The monomer–dimer gas on the cubic lattice with axial second neighbours

The infinite cubic lattice with axial second neighbours has a site at each integer (r₁,r₂,r₃). Sites that differ by (1,0,0), (0,1,0) or (0,0,1) share a bond of type 1, and those that differ by (2,0,0) share a bond of type 2. Dimers cover bonds, no two sharing a site, with activity z on type 1 and 2z on type 2, where z = 1. Bound the pressure p = lim (ln Z)/N per site.

Bounds are rounded outwards (lower ones down, upper ones up), and the gaps between them come from the printed numbers.

By Heilmann–Lieb the matching polynomial's roots are real, with squares x ≤ 4×9 = 36, as a path continues along bonds of total weight at most 9. So p is the mean of g(x) = ½ ln(1 + x), whose derivatives alternate in sign. By Godsil, ⟨xᵏ⟩ counts closed walks of length 2k on the tree of self-avoiding paths, each outward step weighted by its activity over z.

From any site, the paths of 1, 2, … steps weigh 10, 86, 730, 6086, 50586, and the closed walks of 2, 4, … steps 10, 10² + 6×9 + 2×2×8 = 186, 10³ + 2×10×86 + 6×9² + 2×2×8² + 730 = 4192, then 103962 and 2731020.
With one ring of 3 bonds per cell, of total weight 2, the mean first departs from that on the tree of all non-reversing paths at k = 3: 4204 − 6×2 = 4192.

For k = 0, 1, …, the moments mₖ = ⟨xᵏ⟩ begin 1, 10, 186, 4192, 103962, 2731020, 74557764, 2092340652. The means of (36 − x)xᵏ begin 26, 174, 2504, 46950, 1011612, 23758956.

A Gauss, Radau or Lobatto rule replaces the spectrum by a few weighted nodes with the same moments up to order K, fixing none, one or both ends of x's range as nodes. The others are the roots of a polynomial that is orthogonal under the weight which vanishes at those ends. The rule integrates a Hermite interpolant of g, whose remainder has one sign, so rules with a node at 0 give lower bounds and the others upper bounds.
K = 1: Lobatto gives (13/18) g(0) + (5/18) g(36), so p ≥ 0.501.
   Gauss gives g(10), so p ≤ 1.199.
K = 2: Radau gives (43/93) g(0) + (50/93) g(93/5), so p ≥ 0.799.
   Radau gives (338/381) g(87/13) + (43/381) g(36) ≈ 0.905 + 0.204, so p ≤ 1.109.
K = 3: Lobatto gives 0.3864 g(0) + 0.5595 g(1252/87) + 0.05411 g(36) ≈ 0 + 0.7648 + 0.0977, so p ≥ 0.862.
   Gauss, from the roots of 43x² − 1166x + 3662, gives 0.6791 g(3.625) + 0.3209 g(23.49) ≈ 0.5200 + 0.5132, so p ≤ 1.034.
K = 4: Radau, from the roots of 1831x² − 64977x + 441017, gives 0.2989 g(0) + 0.4924 g(9.143) + 0.2087 g(26.34) ≈ 0 + 0.570 + 0.345, so p ≥ 0.915.
   Radau, from the roots of 8707x² − 196251x + 474821, gives 0.6013 g(2.757) + 0.3706 g(19.78) + 0.02808 g(36) ≈ 0.398 + 0.562 + 0.051, so p ≤ 1.011.
K = 5: Lobatto, from the roots of 474821x² − 14614422x + 82193487, gives 0.2646 g(0) + 0.4622 g(7.406) + 0.2579 g(23.37) + 0.01525 g(36) ≈ 0 + 0.4920 + 0.4118 + 0.0275, so p ≥ 0.931.
   Gauss, from the roots of 131813x³ − 5782636x² + 61711221x − 94102010, gives 0.4936 g(1.824) + 0.3620 g(13.92) + 0.1444 g(28.13) ≈ 0.2562 + 0.4892 + 0.2434, so p ≤ 0.989.

Gaps are relative to the last row's midpoint, p ≈ 0.963.
K | p ≥ | p ≤ | gap/p
6 | 0.946 | 0.982 | 3.7%
7 | 0.951 | 0.974 | 2.4%
8 | 0.957 | 0.971 | 1.5%
9 | 0.9588 | 0.9677 | 0.92%
These rules and 9 exact moments took 1 s. The Mayer series begins 5 − 93/2 + 2096/3 − 51981/4 ≈ −12338, with growing terms. Over a range of z, K = 8 gives:
z | p ≥ | p ≤
1/4 | 0.51125 | 0.51186
1/2 | 0.7190 | 0.7228
1 | 0.957 | 0.971
2 | 1.215 | 1.251
4 | 1.486 | 1.557
10 | 1.855 | 1.987

The covered share of the sites is ρ = ⟨zx/(1 + zx)⟩. Its derivatives in x alternate too, and the rules without the top node are Padé approximants. These are the first few.
ρ ≤ 10z/(1 + 10z) ≤ 0.9091
ρ ≥ 50z/(5 + 93z) ≥ 0.5102
ρ ≤ (430z + 3662z²)/(43 + 1166z + 3662z²) ≤ 0.8401
ρ ≥ (18310z + 309204z²)/(1831 + 64977z + 441017z²) ≥ 0.6449
ρ ≤ (1318130z + 33309142z² + 94102010z³)/(131813 + 5782636z + 61711221z² + 94102010z³) ≤ 0.7960
K = 9 gives 0.725 ≤ ρ ≤ 0.757. The Bethe approximation, which ignores rings, gives p ≈ 0.9639, and that is not excluded by the bounds.